A Delsarte–Yudin test of the harmonic frame {0, 1, 3, 7, 10, 15} modulo 21 as a ground state of −ln r on ℂP⁵

N = 21 pure states of a system with 6 levels act as classical particles. Unit vectors x and y have the distance r = √(1 − |⟨x,y⟩|²). The energy E sums −ln r over all 210 pairs, and E₀ is its minimum. The candidate is the states with amplitudes ω^(ja)/√6, where ω = exp(2πi/21), a runs over 0, 1, 3, 7, 10, 15, and j = 0, …, 20.

Bounds are rounded outwards (lower ones down, upper ones up). Unlike other decimals, differences from a bound (also as percentages) use its printed value, and shares of the slack are rounded so that they add up.

Among the a, the differences 1, 2, …, 10 modulo 21 occur 1, 1, 2, 1, 1, 2, 3, 1, 2, 1 times. So |Σ ω^(ja)|² = 2, 2, 8, 2, 2, 8, 9, 2, 8, 2 for j = 1, …, 10, and dividing by 36 gives the squared overlaps.

With t = |⟨x,y⟩|², a pair has f(t) = −½ ln(1 − t). The zonal polynomials of ℂP⁵ are P₁ = (6t − 1)/5, P₂ = (28t² − 14t + 1)/15, P₃ = (120t³ − 108t² + 24t − 1)/35, P₄ = (495t⁴ − 660t³ + 270t² − 36t + 1)/70, P₅ = (2002t⁵ − 3575t⁴ + 2200t³ − 550t² + 50t − 1)/126, … Decimals are calculated from unrounded values, and then rounded.
t | partners n | f | P₁ | P₂ | P₃ | P₄ | P₅
1/18 | 12 | 0.028579 | −2/15 | 5/243 | 1/1701 | −3209/816480 | 0.0033689
2/9 | 6 | 0.12566 | 1/15 | −59/1215 | 11/1215 | 31/7290 | −4555/1062882
1/4 | 2 | 0.14384 | 1/10 | −1/20 | 1/280 | 127/17920 | −29/7168
So E/N = ½ Σ n f = 0.69229. The candidate's structure factors S_k = 1 + Σ n P_k are S₁ = 0, S₂ = 77/90, S₃ = 577/540, S₄ = 20581/20736, S₅ = 1.0066, so it's a 1-design. Any configuration's S_k are sums of squares, and for h = Σ c_k P_k,
2E/N = 21c₀ − h(1) + Σ n (f − h) + Σ_(k≥1) c_k S_k.
A bound needs h ≤ f and c₁, c₂, … ≥ 0.

Interpolating f at its own 1/18, 1/18, 2/9, 2/9, 1/4, 1/4 gives Newton coefficients 0.028579, 0.52941, 0.31834, 0.26398, 0.25687, 0.26912, and h = 0.099859 + 0.58022 P₁ + 0.30205 P₂ + 0.17049 P₃ + 0.073627 P₄ + 0.016937 P₅. It proves E₀/N ≥ 0.4269, and misses the candidate by (c₂S₂ + c₃S₃ + c₄S₄ + c₅S₅)/2 ≈ 0.265.

With S₁ = 0 the 20 partners have the mean t = 1/8, so Jensen's inequality suggests a tangent there. At t = 1/8, f = 0.066766 and f′ = 0.57143, so the tangent is h = 0.090575 + 0.47619 P₁. The slack f − h = (t − 1/8)² f⁽²⁾(ξ)/2 is nonnegative, like every derivative of f. Hence E₀/N ≥ (21c₀ − h(1))/2 ≈ (21 × 0.090575 − 0.56677)/2, and
0.6676 ≤ E₀/N ≤ 0.6923.

These bounds differ by 0.0247, which is 8.0% of the 0.308 saved over random positions. Of the slack, 36.5% comes from t = 1/18, 40.6% from t = 2/9 and 22.9% from t = 1/4. The candidate is not a ground state: numerical descent reaches a verified E/N ≤ 0.6678, which is below the candidate's E/N by 0.0245, or 99% of the gap. So 0.6676 ≤ E₀/N ≤ 0.6678.